Ground-state bootstrap of three coupled Kerr oscillators with two-photon driving

Bosonic modes a, b and c have, with no cut-off on the number of quanta,
  H = a†²a² + 2a†a + 2b†²b² − b†b − 3(b†² + b²) + c†²c² + 0.25(a†b† + ab) − 0.25b†c†bc.
Bound its lowest eigenvalue E₀ on both sides.

Bounds, including derived ones, are rounded outwards (lower ones down, upper ones up). Widths and growth factors come from the printed numbers.

H conserves c†c. Means are taken in a ground state, averaged over all phase rotations that fix H and complex conjugation, so they are real. The equations of motion are
  [a, H] = 2a†a² + 2a + 0.25b†
  [b, H] = 4b†b² − 0.25c†bc + 0.25a† − 6b† − b
  [c, H] = −0.25b†bc + 2c†c²
Stationarity, ⟨[O, H]⟩ = 0, gives
  O = a²: 4⟨a†a³⟩ + 6⟨a²⟩ + 0.5⟨b†a⟩ = 0
  O = a†b: −2⟨a†b†a²⟩ + 4⟨b†²ab⟩ − 0.25⟨b†c†ac⟩ + 0.25⟨a²⟩ − 6⟨ab⟩ − 3⟨b†a⟩ − 0.25⟨b²⟩ = 0
  O = ab: 2⟨a†a²b⟩ + 4⟨b†ab²⟩ − 0.25⟨c†abc⟩ + 0.25⟨a†a⟩ + ⟨ab⟩ − 6⟨b†a⟩ + 0.25⟨b†b⟩ + 0.25 = 0
  O = b²: 8⟨b†b³⟩ − 0.5⟨c†b²c⟩ + 0.5⟨b†a⟩ + 2⟨b²⟩ − 12⟨b†b⟩ − 6 = 0
No operator lowers the ground energy, so ⟨O†[H, O]⟩ ≥ 0:
  O = a: −2⟨a†²a²⟩ − 2⟨a†a⟩ − 0.25⟨ab⟩ ≥ 0
  O = a†: 2⟨a†²a²⟩ + 6⟨a†a⟩ + 0.25⟨ab⟩ + 2 ≥ 0
  O = b: −4⟨b†²b²⟩ + 0.25⟨b†c†bc⟩ − 0.25⟨ab⟩ + 6⟨b²⟩ + ⟨b†b⟩ ≥ 0
  O = b†: 4⟨b†²b²⟩ − 0.25⟨b†c†bc⟩ + 0.25⟨ab⟩ − 6⟨b²⟩ + 7⟨b†b⟩ − 0.25⟨c†c⟩ − 1 ≥ 0
  O = a†a: −0.25⟨ab⟩ ≥ 0
  O = a†b: 2⟨a†²b†a²b⟩ − 4⟨a†b†²ab²⟩ + 0.25⟨a†b†c†abc⟩ − 0.25⟨a†a²b⟩ + 6⟨a†ab²⟩ + 7⟨a†b†ab⟩ + 0.25⟨b†ab²⟩ − 4⟨b†²b²⟩ + 0.25⟨b†c†bc⟩ − 0.5⟨ab⟩ + 6⟨b²⟩ + 3⟨b†b⟩ ≥ 0

For a short certificate, H equals −7 + 0.497(c†²)(c²) + Σ v†Gv, where the positive pivots of G's Gaussian elimination show that it is a sum of squares:
  v = (b², c†c, b†b, a†a, b†², 1), G = [1.437, −0.041, 0.166, 0, 0, −2.86; −0.041, 0.503, −0.125, 0, 0.041, −0.2515; 0.166, −0.125, 0.506, 0, −0.166, −0.8924; 0, 0, 0, 1, 0, −0.125; 0, 0.041, −0.166, 0, 0.057, 0.192; −2.86, −0.2515, −0.8924, −0.125, 0.192, 6.8352], pivots ≈ 1.4, 0.50, 0.46, 1.0, 4.0×10⁻⁴, 0.0065
    v†Gv = a†²a² + 2b†²b² − 0.25b†c†bc + 0.503c†²c² + 0.75a†a − 3(b†² + b²) − 1.0508b†b + 6.9492
  v = (a, b†), G = [1.25, 0.25; 0.25, 0.0508], pivots ≈ 1.3, 8.0×10⁻⁴
    v†Gv = 1.25a†a + 0.25(a†b† + ab) + 0.0508b†b + 0.0508
So E₀ ≥ −7.

By themselves, squares O†O with O above degree 2 add nothing, since their leading terms can't cancel. They count in the rows that impose both ⟨O†O⟩ ≥ 0 and ⟨O†[H, O]⟩ ≥ 0. The table has the least and greatest ⟨H⟩ that the constraints allow, for all O up to a degree, from exactly checked semidefinite duals. The width between them is relative to 0.537, the best upper bound's gain over the best coherent state, whose energy is about −6.228.

constraints | free moments | lower | upper | width | seconds
squares only | 33 | −6.874 | none | — | 0.1
both, degree 2 | 54 | −6.874 | −3.165 | 6.9 | 0.3
both, degree 3 | 142 | −6.7683 | −6.522 | 0.46 | 3
both, degree 4 | 295 | −6.765322304 | −6.7653211 | 2.2×10⁻⁶ | 86

A trial state with 18 oscillator states a mode gives E₀ ≤ −6.765322303. With constraints left out at degree 3, each bound's distance from the opposite end of the best interval, [−6.765322304, −6.765322303], grows by the factor in brackets:

restriction | lower | upper
O above degree 2 only annihilates | −6.864 (×33) | −6.029 (×3.0)
O above degree 2 has at most one creation operator | −6.810 (×15) | −6.237 (×2.2)
no O above degree 2 mixes modes | −6.842 (×26) | −6.375 (×1.6)
⟨O†[H, O]⟩ ≥ 0 only to degree 2, stationarity kept | −6.783 (×5.9) | −6.248 (×2.1)
⟨O†O⟩ only to degree 2 | −6.830 (×22) | −5.443 (×5.4)

With ⟨H⟩ at most the trial state's energy, the constraints bound other means, beside uncertified values.

mean of | certified at degree 3 | an optimum with squares only
a†a | [0.02416, 0.02461] | 0.022
b†b | [1.8936, 1.9026] | 2.00
c†c | [0.993, 1.006] | 1.00
a†²a² | [0.0003179, 0.0003274] | 0.00033
a†² + a² | [0.03442, 0.03477] | 0.034
a†b + b†a | [−0.4211, −0.4169] | −0.41
a†b† + ab | [−0.4644, −0.4612] | −0.44
a†b†ab | [0.05339, 0.05422] | 0.048

The best coherent state, rounded to a = −0.2, b = 1.3 and c = −0.5, gives E₀ ≤ −6.209. On the Fock states |0, 1, 1⟩, |0, 3, 1⟩, |0, 5, 1⟩, |1, 2, 1⟩, |1, 4, 1⟩,
  H = [−1.25, −3√6, 0, 0.25√2, 0; −3√6, 8.25, −6√5, 0, 0.5; 0, −6√5, 33.75, 0, 0; 0.25√2, 0, 0, 3.5, −6√3; 0, 0.5, 0, −6√3, 21],
and the vector (1, 0.71, 0.24, −0.08, −0.04) gives E₀ ≤ −6.529. The ratio ⟨a†²a²⟩/⟨a†a⟩² is in [0.524, 0.561], so the number distribution is narrower than Poisson's. The covariance of a†a and b†b is positive, in [0.0065, 0.0085].